Barta bounds for the 4pπ level of FBe¹²⁺ at R = 2

An electron in ℝ³ has H = −½Δ − 9/r_A − 4/r_B in atomic units, with A and B fixed 2 apart. With ξ = (r_A+r_B)/2 and η = (r_B−r_A)/2, 4pπ is ρe^(iφ)f(ξ)g(η), in cylindrical ρ and φ, where f has 2 nodes and g has no node. We enclose its energy E without any integral.

Bounds are rounded outwards (lower ones down, upper ones up). Gaps come from the printed bounds.

For E = −(1/2)p², 2r_Ar_B(H−E) acts on fg as the sum of
X = −(ξ²−1)∂² − 4ξ∂ + p²(ξ²−1) − 26ξ and Y = −(1−η²)∂² + 4η∂ + p²(1−η²) − 10η.
X's third eigenvalue α and Y's lowest β grow with p and cancel at 4pπ, so α + β ≥ 0 at some p proves E ≥ −(1/2)p². Barta's inequality, applied between the nodes, keeps them within the ranges of Xf/f and Yg/g for trial functions with the right numbers of nodes. These ratios have poles unless Xf and Yg vanish at the nodes.

From below, take p = 2.78, t = (ξ−1)/(ξ+1) in [0,1), and f = (ξ+1)^(2.68) e^(−2.78ξ)h(t). Then Xf/f has the term (5.56×4.68 − 26)ξ ≥ 0.0208, and the rest is −20.261 − 9.862t − [t(1−t)²h″ + (2 − 7.76t − 5.36t²)h′]/h. Put h = (t−0.131)(t−0.35)exp(∫v dt) with v ≈ 0.052 + 0.065t, which makes Xf vanish at 0.131 and 0.35. That makes the rest
0.617 − 0.727t + 1.169t² + 0.030t³ + 0.002t⁴ − 0.004t⁵,
whose turning and end values are 0.617 at t = 0, 0.505 at 0.31 and 1.086 at 1. Adding the ξ term's 0.0208, α ≥ 0.52.
Put g = exp(∫v dη) with v = 2.5. Then Yg/g = 7.728 − 10η − 7.728η² − (1−η²)(6.25) + 4η(2.5)
= 1.478 − 1.478η²,
whose turning and end values are 0.000 at η = −1, 1.478 at 0 and 0.000 at 1. So β ≥ 0.00, α + β ≥ 0.52, and E ≥ −(1/2)(2.78)² ≥ −3.87. Here and below, coefficients are shown rounded, but each step and value uses the exact ones.

From above, take p = 2.71, and f = (ξ+1)^(2.79) e^(−2.71ξ)h(t). Then Xf/f has the term (5.42×4.79 − 26)ξ ≤ −0.0382, and the rest is −20.7018 − 10.5741t − [t(1−t)²h″ + (2 − 7.26t − 5.58t²)h′]/h. Put h = (t−0.138)(t−0.361)exp(∫v dt) with v ≈ 0.1647 − 0.2115t, which makes Xf vanish at 0.138 and 0.361. That makes the rest
−0.9982 + 2.0287t − 3.0547t² − 0.3338t³ + 0.1591t⁴ − 0.0447t⁵,
whose turning and end values are −0.9982 at t = 0, −0.6713 at 0.32 and −2.2436 at 1. Adding the ξ term's −0.0382, α ≤ −0.709.
Put g = exp(∫v dη) with v = 2.64. Then Yg/g = 7.3441 − 10η − 7.3441η² − (1−η²)(6.9696) + 4η(2.64)
= 0.3745 + 0.56η − 0.3745η²,
whose turning and end values are −0.5600 at η = −1, 0.5838 at 0.75 and 0.5600 at 1. So β ≤ 0.584, α + β ≤ −0.125, and E ≤ −(1/2)(2.71)² ≤ −3.672.

At p = 2.78, α's floor 0.52 becomes −2.68 with the node 0.131 at 0.121, −39.25 with the node 0.131 at 0.141, −35.12 with the node 0.35 at 0.34 and −1.79 with the node 0.35 at 0.36. At p = 2.78, β's floor 0.00 becomes −10.00 without the coefficient 2.5. Without (ξ+1)^(2.68), Xf/f would fall like −14.88ξ and give no bound.

Tuning p, the nodes and the polynomials in the two exponents, of the listed degrees in t and η, gives these bounds on E. It starts from a fit to the finite-difference results below. The slack is how far the floors lie under α and β at the true p.
degrees | lower | upper | gap/(−E) | slack under α, β | time
2, 0 | −5.33 | −2.66 | 72% | 0.0003, 11 | 80 ms
2, 1 | −3.787 | −3.705 | 2.2% | 0.0003, 0.6 | 60 ms
3, 2 | −3.7151 | −3.7078 | 0.20% | 1×10⁻⁶, 0.06 | 70 ms
3, 3 | −3.7097 | −3.7083 | 0.038% | 1×10⁻⁶, 0.01 | 70 ms
4, 4 | −3.70862 | −3.70844 | 0.0049% | <10⁻⁶, 0.001 | 90 ms
5, 6 | −3.7084765 | −3.7084702 | 0.00017% | <10⁻⁶, 4×10⁻⁵ | 0.1 s

Finite differences, uncertified, give E ≈ −3.70847 and α = −β ≈ −0.5979, with f vanishing at t ≈ 0.136 and 0.359.